Counting the levels of the Deutsch potential

In the continuum in three dimensions, H = −½∇² + V(r) in atomic units, with V(r) = −(1 − e^(−r))/r. For E = −0.006, −0.01 and −0.024, limit the number N(ℓ) of levels below E with angular momentum ℓ, and the total Σ(2ℓ + 1)N(ℓ).

Limits and their constants are rounded outwards to the digits shown (lower ones down, upper ones up), before being turned into whole counts. The tables' limits and the percentages come from the printed numbers.

In t = ln r, N(ℓ) counts the levels of −d²/dt² − q below −λ², where λ = ℓ + ½ and q = r²(E − V)/0.5. At E = −0.006, q = r(2 − 0.012r − 2e^(−r)), which peaks at r ≈ 83 and vanishes at 167. As q ≤ 83.34 ≤ 9.5², only ℓ ≤ 8 can count (Hardy). Each nodal interval needs its own share of ∫q₊^p dt, where q₊ = max(q, 0) (Bargmann for p = 1, otherwise Glaser–Martin–Grosse–Thirring):
∫q₊ dt ≈ 164.67, times 1/2, gives N ≤ 82.34/λ
∫q₊² dt ≈ 9252.4, times 3/16, gives N ≤ 1735/λ³
∫q₊⁴ dt ≈ 4.4091×10⁷, times 945/8192, gives N ≤ 5087000/λ⁷
∫√q₊ dt ≈ 26.898, times 2/π, gives N ≤ 17.13, as V is monotonic (Calogero–Cohn)
Solvable wells in t, with y ∝ r^b, give both limits. Morse's c + A(2y − y²) has ⌈(√A − √(λ² − c))/|b| − ½⌉ levels. A negative count means none. Interval arithmetic proves:
(a) Aimed at ℓ = 0, y = r/83 allows q ≥ −0.74 + 83(2y − y²), so N ≥ ⌈8.610 − √(λ² + 0.74)⌉.
(b) Aimed at ℓ = 6, y = r/83 allows q ≤ 2.4 + 81(2y − y²), so N ≤ ⌈8.500 − √(λ² − 2.4)⌉ for λ² > 2.4.
(c) Aimed at ℓ = 0, y = r/90 allows q ≤ 91(2y − y²), so N ≤ ⌈9.040 − λ⌉.
The table has the three integral limits that depend on λ, which are to be rounded down, and the lettered ones, which are to be rounded up. Then come the range that all the limits prove, Calogero and Cohn's included, and the true N from a validated node count.
ℓ | p=1 | p=2 | p=4 | (a) | (b) | (c) | proved | N
0 | 164.7 | 13900 | 652000000 | 7.61 | none | 8.54 | 8–9 | 8
1 | 54.9 | 515 | 298000 | 6.88 | none | 7.54 | 7–8 | 8
2 | 32.94 | 112 | 8340 | 5.96 | 6.54 | 6.54 | 6–7 | 7
3 | 23.6 | 40.5 | 791 | 5.005 | 5.37 | 5.54 | 6 | 6
4 | 18.3 | 19.1 | 137 | 4.02 | 4.28 | 4.54 | 5 | 5
5 | 14.98 | 10.5 | 33.5 | 3.04 | 3.23 | 3.54 | 4 | 4
6 | 12.7 | 6.32 | 10.4 | 2.05 | 2.19 | 2.54 | 3 | 3
7 | 10.98 | 4.12 | 3.82 | 1.06 | 1.17 | 1.54 | 2 | 2
8 | 9.69 | 2.83 | 1.59 | 0.06 | 0.15 | 0.54 | 1 | 1
The total, 284, is bracketed by 8 + 21 + 30 + 42 + 45 + 44 + 39 + 30 + 17 = 276 and 9 + 24 + 35 + 42 + 45 + 44 + 39 + 30 + 17 = 285. For ℓ ≤ 8, Bargmann alone allows 1422, and all the integrals 675. Numerically, as λ rises from ½, N drops at λ ≈ 1.53, 2.62, 3.63, 4.63, 5.63, 6.63, 7.63 and 8.63. These have Σλ ≈ 40.93 and Σλ³ ≈ 1725, which are 50% and 99% of their Lieb–Thirring limits, 82.34 and 1735.

At E = −0.01, q = r(2 − 0.02r − 2e^(−r)), which peaks at r ≈ 50 and vanishes at 100. As q ≤ 50 ≤ 7.5², only ℓ ≤ 6 can count. The integrals are about 98.000, 3326.5, 5714000 and 20.431, so N ≤ 49.01/λ, 623.8/λ³, 659200/λ⁷ and 13.01.
(a) Aimed at ℓ = 0, y = r/50 allows q ≥ −0.74 + 50(2y − y²), so N ≥ ⌈6.571 − √(λ² + 0.74)⌉.
(b) Aimed at ℓ = 0, y = r/50 allows q ≤ 50(2y − y²), so N ≤ ⌈6.572 − λ⌉.
ℓ | p=1 | p=2 | p=4 | (a) | (b) | proved | N
0 | 98.1 | 5000 | 84400000 | 5.57 | 6.08 | 6–7 | 6
1 | 32.7 | 185 | 38600 | 4.84 | 5.08 | 5–6 | 5
2 | 19.7 | 39.93 | 1090 | 3.92 | 4.08 | 4–5 | 5
3 | 14.1 | 14.6 | 103 | 2.96 | 3.08 | 3–4 | 4
4 | 10.9 | 6.85 | 17.7 | 1.98 | 2.08 | 2–3 | 3
5 | 8.92 | 3.75 | 4.33 | 1.004 | 1.08 | 2 | 2
6 | 7.54 | 2.28 | 1.35 | 0.01 | 0.08 | 1 | 1
The total, 136, is bracketed by 6 + 15 + 20 + 21 + 18 + 22 + 13 = 115 and 7 + 18 + 25 + 28 + 27 + 22 + 13 = 140.

At E = −0.024, q = 2r(1 − 0.024r − e^(−r)), which peaks at r ≈ 21 and vanishes at 41.7. As q ≤ 20.84 ≤ 5.5², only ℓ ≤ 4 can count. The integrals are about 39.667, 572.09, 171980 and 12.548, so N ≤ 19.84/λ, 107.3/λ³, 19840/λ⁷ and 7.99.
(a) Aimed at ℓ = 0, y = r/21 allows q ≥ −1.21 + 22(2y − y²), so N ≥ ⌈4.190 − √(λ² + 1.21)⌉.
(b) Aimed at ℓ = 0, y = r/21 allows q ≤ 21(2y − y²), so N ≤ ⌈4.083 − λ⌉.
ℓ | p=1 | p=2 | p=4 | (a) | (b) | proved | N
0 | 39.7 | 859 | 2540000 | 2.98 | 3.59 | 3–4 | 4
1 | 13.3 | 31.8 | 1170 | 2.32 | 2.59 | 3 | 3
2 | 7.94 | 6.87 | 32.6 | 1.45 | 1.59 | 2 | 2
3 | 5.67 | 2.51 | 3.09 | 0.52 | 0.59 | 1 | 1
4 | 4.41 | 1.18 | 0.54 | −0.45 | −0.41 | 0 | 0
The total, 30, is bracketed by 3 + 9 + 10 + 7 = 29 and 4 + 9 + 10 + 7 = 30.

Where the rounded working above lands on a short decimal, the bound is taken one unit further out, to allow for the digits not shown.